Weighted clusters for the spin-1/2 Heisenberg model on the body-centred tetragonal lattice, J = (0.8, 1)

Spins 1/2 sit on the infinite body-centred tetragonal lattice (square layers, each over the squares' centres of the last). Its 3D cell has one site (A), and A(0,0,1) is A shifted by (0,0,1) cells. Each cell's six bonds form two symmetry classes:
class 1, J₁ = 0.8: A–A(0,0,1), A–A(1,−1,0) (in a layer, making sheets)
class 2, J₂ = 1: A–A(1,0,0), A–A(0,1,0), A–A(1,0,1), A–A(0,1,1) (between layers, making a connected net)
H = Σ J Sᵢ·Sⱼ counts each bond once, with ħ = 1. Bound the ground-state energy per site, e.

Bounds are rounded outwards (lower ones down, upper ones up), and a tiny safety margin can shift even round values. Gaps and percentages come from the printed numbers.

Let c₁, c₂ be the means of ⟨S·S⟩ over each class. Then e = 1.6 c₁ + 4c₂. Adding angular momenta shows c₁ + 2c₂ ≥ −3/4 on a triangle (A, A(1,0,0), A(0,1,0)) and 2c₁ + 6c₂ ≥ −2 on a square pyramid (A, A(1,0,0), A(0,−1,−1), A(0,0,−1), A(1,−1,0)). Multiplying by 0.8 and 0.4 and summing gives e ≥ −1.4000.

Any state bounds e from above. These repeat a unit along the given cell vectors, perhaps with commuting or disjoint gates on top, so that interval arithmetic can evaluate them on the infinite lattice.
optimized unit | repeated by | e ≤
two unentangled spins | (1,1,1) (1,−1,0) (0,0,1) | −0.6 + 10⁻⁶
two spins with 12 commuting gates exp(−iθSᶻSᶻ), one a bond, in local axes | (1,1,1) (1,−1,0) (0,0,1) | −0.7657
one 4-site cluster | (1,1,2) (1,1,0) (1,−1,0) | −0.6596
one 4-site cluster joined by one 4-site gate | (1,1,1) (1,−1,1) (1,−1,−1) | −0.7159

For Anderson's cluster bound, spread one cell's total couplings, 1.6 for c₁ and 4 for c₂, over the matching terms in a cluster, to make an operator W. Averaged over its symmetry copies, ⟨W⟩ = e in the ground state, so e ≥ λ for its lowest eigenvalue λ. The weights can be tuned, and other terms added with weights that cancel over equivalent places, since neither changes that average. These are six of 50 clusters tried with tuned weights, each the best trade-off of bound and simplicity in its size range, except IV, picked as a weaker contrast:
I, a tetrahedron with one of its 24 neighbours: A, A(1,0,0), A(0,1,0), A(0,0,−1), A(1,1,0)
II, a tetrahedron with four of its 24 neighbours: A, A(1,0,0), A(0,1,0), A(0,0,−1), A(1,1,0), A(1,0,−1), A(0,1,−1), A(1,1,1)
III, a triangle with eight of its 22 neighbours: A, A(1,0,0), A(0,1,0), A(0,0,−1), A(1,0,1), A(0,1,1), A(1,−1,0), A(−1,1,0), A(−1,0,−1), A(0,−1,−1), A(0,0,1)
IV, A with eight of its twelve neighbours and two further sites: A, A(1,0,0), A(−1,0,0), A(0,1,0), A(0,−1,0), A(1,0,1), A(−1,0,−1), A(0,1,1), A(0,−1,−1), A(1,1,1), A(−1,−1,−1)
V, A with its twelve neighbours: A, A(0,0,1), A(0,0,−1), A(1,−1,0), A(−1,1,0), A(1,0,0), A(−1,0,0), A(0,1,0), A(0,−1,0), A(1,0,1), A(−1,0,−1), A(0,1,1), A(0,−1,−1)
VI, A with its twelve neighbours and two further sites: A, A(1,0,0), A(−1,0,0), A(0,1,0), A(0,−1,0), A(1,0,1), A(−1,0,−1), A(0,1,1), A(0,−1,−1), A(1,1,1), A(−1,−1,−1), A(0,0,1), A(0,0,−1), A(1,−1,0), A(−1,1,0)

The table has certified lower bounds on e, with the number of free weights in brackets. The gap is from a row's best bound to the best trial state's energy, relative to that energy's magnitude, 0.7657.
cluster | sites | bonds by class | equal weights | tuned weights | added pair terms | added four-site terms | gap | seconds
I | 5 | 2+6 | −1.2667 | −1.2667 (3) | none free | none free | 65% | <0.1
II | 8 | 6+12 | −1.2266 | −1.1001 (5) | −1.1001 (6) | −1.1001 (20) | 44% | 0.3
III | 11 | 9+18 | −1.1558 | −0.9665 (14) | −0.9599 (23) | not run | 25% | 1
IV | 11 | 8+16 | −1.2454 | −1.1501 (1) | −1.1195 (2) | −1.1195 (4) | 46% | 0.3
V | 13 | 12+24 | −1.0291 | −0.8873 (2) | −0.8872 (3) | −0.8749 (14) | 14% | 3
VI | 15 | 12+32 | −1.0170 | −0.8871 (3) | −0.8852 (6) | not run | 16% | 7
On V, tuned weights close 54% of the gap from −1.0291, added pair terms 0.038% and added four-site terms 4.7%. The 8 sites of II beat the 11 of IV by 0.0194.

Number the sites of V from 1 to 13. Each row's terms share its weight evenly.
for | terms | equal weight | mean in a ground state of that W | tuned weight
c₁ | 1–2, 1–3, 1–4, 1–5 | 8/15 | 0.184 | 0.771
c₁ | 6–8, 6–10, 7–9, 7–11, 8–12, 9–13, 10–12, 11–13 | 16/15 | 0.185 | 0.829
c₂ | 1–6, 1–7, 1–8, 1–9, 1–10, 1–11, 1–12, 1–13 | 4/3 | −0.279 | 3.256
c₂ | 2–7, 2–9, 2–10, 2–12, 3–6, 3–8, 3–11, 3–13, 4–6, 4–9, 4–10, 4–13, 5–7, 5–8, 5–11, 5–12 | 8/3 | −0.357 | 0.744
Equal weights let c₂ be −0.357 on 2–7 but −0.279 on the equivalent 1–6. Tuning gives these two terms the weights 0.047 and 0.41, and both means become −0.266 in a mixture of the tuned W's lowest states. For total Sᶻ = 1/2, 3/2, 5/2, 7/2, 9/2, W's lowest levels are −0.8872, −0.8872, −0.8872, −0.8868, −0.8442, and no other sector goes below the least of them. With these rounded weights, interval Cholesky factorization proves W ≥ −0.8873, so e ≥ −0.8873.

The best lower bound is the table's entry for V with added four-site terms, whose certificate isn't printed. So −0.8749 ≤ e ≤ −0.7657, which is 0.1657 to 0.2749 below the unentangled state's −0.6. Diagonalizing 15 sites with periods (2,1,1) (2,−2,1) (1,−2,−2) gives an uncertified −0.6056, which the upper bound rules out for the infinite lattice.
uncertified mean | optimum of cluster V | best trial state | difference × coefficient in e
c₁ | 0.1428 | 0.2242 | 0.1302
c₂ | −0.2758 | −0.2811 | −0.0212
The last column adds up to 0.1090, which differs from cluster V's gap of 0.1092 owing to rounding.

Retuning cluster V, without added terms, at other values of J₁ gives these bounds, beside its uncertified means:
J₁ | e ≥ | c₁ | c₂
0.2 | −1.1501 | 0.25 | −0.31
0.4 | −1.0501 | 0.25 | −0.31
0.6 | −0.9544 | 0.21 | −0.30
1 | −0.8751 | −0.15 | −0.15
1.2 | −0.9849 | −0.32 | −0.06
1.6 | −1.2548 | −0.35 | −0.03
Used as a trial state at another J₁, the original ground state has energy e + (2c₁)(J₁ − 0.8), which can't be below that row's bound. Since e ≤ −0.7657, J₁ = 1 gives c₁ ≥ (−0.8751 + 0.7657)/0.4 ≥ −0.274.